Two electrons in a quartic double well, in one dimension

Two electrons (ħ = m = 1) move in the continuum on the whole line, in the potential v(x) = 0.1x⁴ − 0.4x² + 0.1x. They have the softened Coulomb repulsion w(r) = 0.5/√(r² + 1). E is the lowest singlet, and E′ the lowest triplet.

Bounds, including those on orbital energies and Onsager's cost, are rounded outwards (lower ones down, upper ones up). Tabulated gaps and the percentage recovered come from the printed numbers.

Cutting the line at ±5 with Neumann conditions can only lower E, and v ≥ 52.000 outside. With one or two electrons out there, their repulsion dropped and the rest bounded as below, the energy is at least −0.051 + 52.000 = 51.949 or 2 × 52.000 = 104.000. So a lower bound for |x| < 5 holds on the whole line, up to 51.949.

Inside the cuts, orbitals 1 to 3 have energies of at least −0.051, 0.391, 1.254. Dropping w gives E ≥ −2 × 0.051 = −0.102.

Onsager: w is positive definite, so the two electrons with countercharges 0.9 and 0.9 at −1.25 and 0.25 have energy ≥ 0, self-terms included. In place of their repulsion, v gains 0.9w(|x + 1.25|) + 0.9w(|x − 0.25|), at a cost of ½(2 + 0.9² + 0.9²)w(0) + 0.81w(1.5) ≤ 1.130. The new levels inside the cuts give E ≥ 2 × 0.594 − 1.130 = 0.058, recovering 47% of w's effect (about 0.339).

A preliminary trial state gives E ≤ 0.24. Bazley's inequality w ≥ P[P(w + c)⁻¹P]⁻¹P − c holds for any projection P and shift c > 0. If P keeps the orbital products with energy under the cutoff 0.24 + c, all others stay at or above 0.24, and a finite matrix gives the bound. For the orbitals (1,1) alone, ⟨w⟩ ≈ 0.352 would become 1/2.372 − 0.1 ≈ 0.322 at c = 0.1. The cutoff 0.34 keeps one singlet and gives 0.220. The final trial state's main configurations in the first eight orbitals have these uncertified weights.
orbitals | energy | in that matrix's lowest state | in the final trial state
(1,1) | −2 × 0.051 = −0.102 | 1.0000 | 0.9822
(2,2) | 2 × 0.391 = 0.782 | left out | 0.0081
(1,2) | −0.051 + 0.391 = 0.340 | left out | 0.0075
(1,3) | −0.051 + 1.254 = 1.203 | left out | 0.0018
all others | – | under 0.0005 | 0.0004

Rayleigh–Ritz with walls at ±5 gives upper bounds, and gaps are relative to w's effect, 0.339.
c | cutoff | Neumann states | lower | upper | gap | time
0.1 | 0.34 | 1 | 0.220 | 0.251 | 9.1% | 40 ms
0.7 | 0.94 | 3 | 0.2354 | 0.2408 | 1.6% | 30 ms
3 | 3.24 | 8 | 0.23738 | 0.23756 | 0.053% | 40 ms
7 | 7.24 | 21 | 0.237430 | 0.237442 | 0.0035% | 40 ms
At the fixed cutoff 3.24, c = 0.15 gives 0.236326, c = 1.5 gives 0.237243, c = 3 gives 0.237381 and c = 3.3 gives only the omitted states' 3.24 − 3.3 = −0.06. Altogether 0.237430 ≤ E ≤ 0.237442. Even without w, the enclosures of the orbital energies would leave a gap of 3.3×10⁻⁶.

The same method encloses the other state.
state | bound without w (inside the cuts) | main orbitals and weight | lower | upper | minus E
lowest triplet | 0.340 | (1,2), over 99% | 0.5613609 | 0.5613707 | [0.3239189, 0.3239407]

Other repulsions give:
w | E | E′ − E
0.05/√(r² + 1) | [−0.06650, −0.06649] | [0.42985, 0.42988]
0.125/√(r² + 1) | [−0.01437, −0.01435] | [0.41111, 0.41115]
0.25/√(r² + 1) | [0.07125, 0.07127] | [0.38080, 0.38084]
0.75/√(r² + 1) | [0.39633, 0.39634] | [0.27258, 0.27260]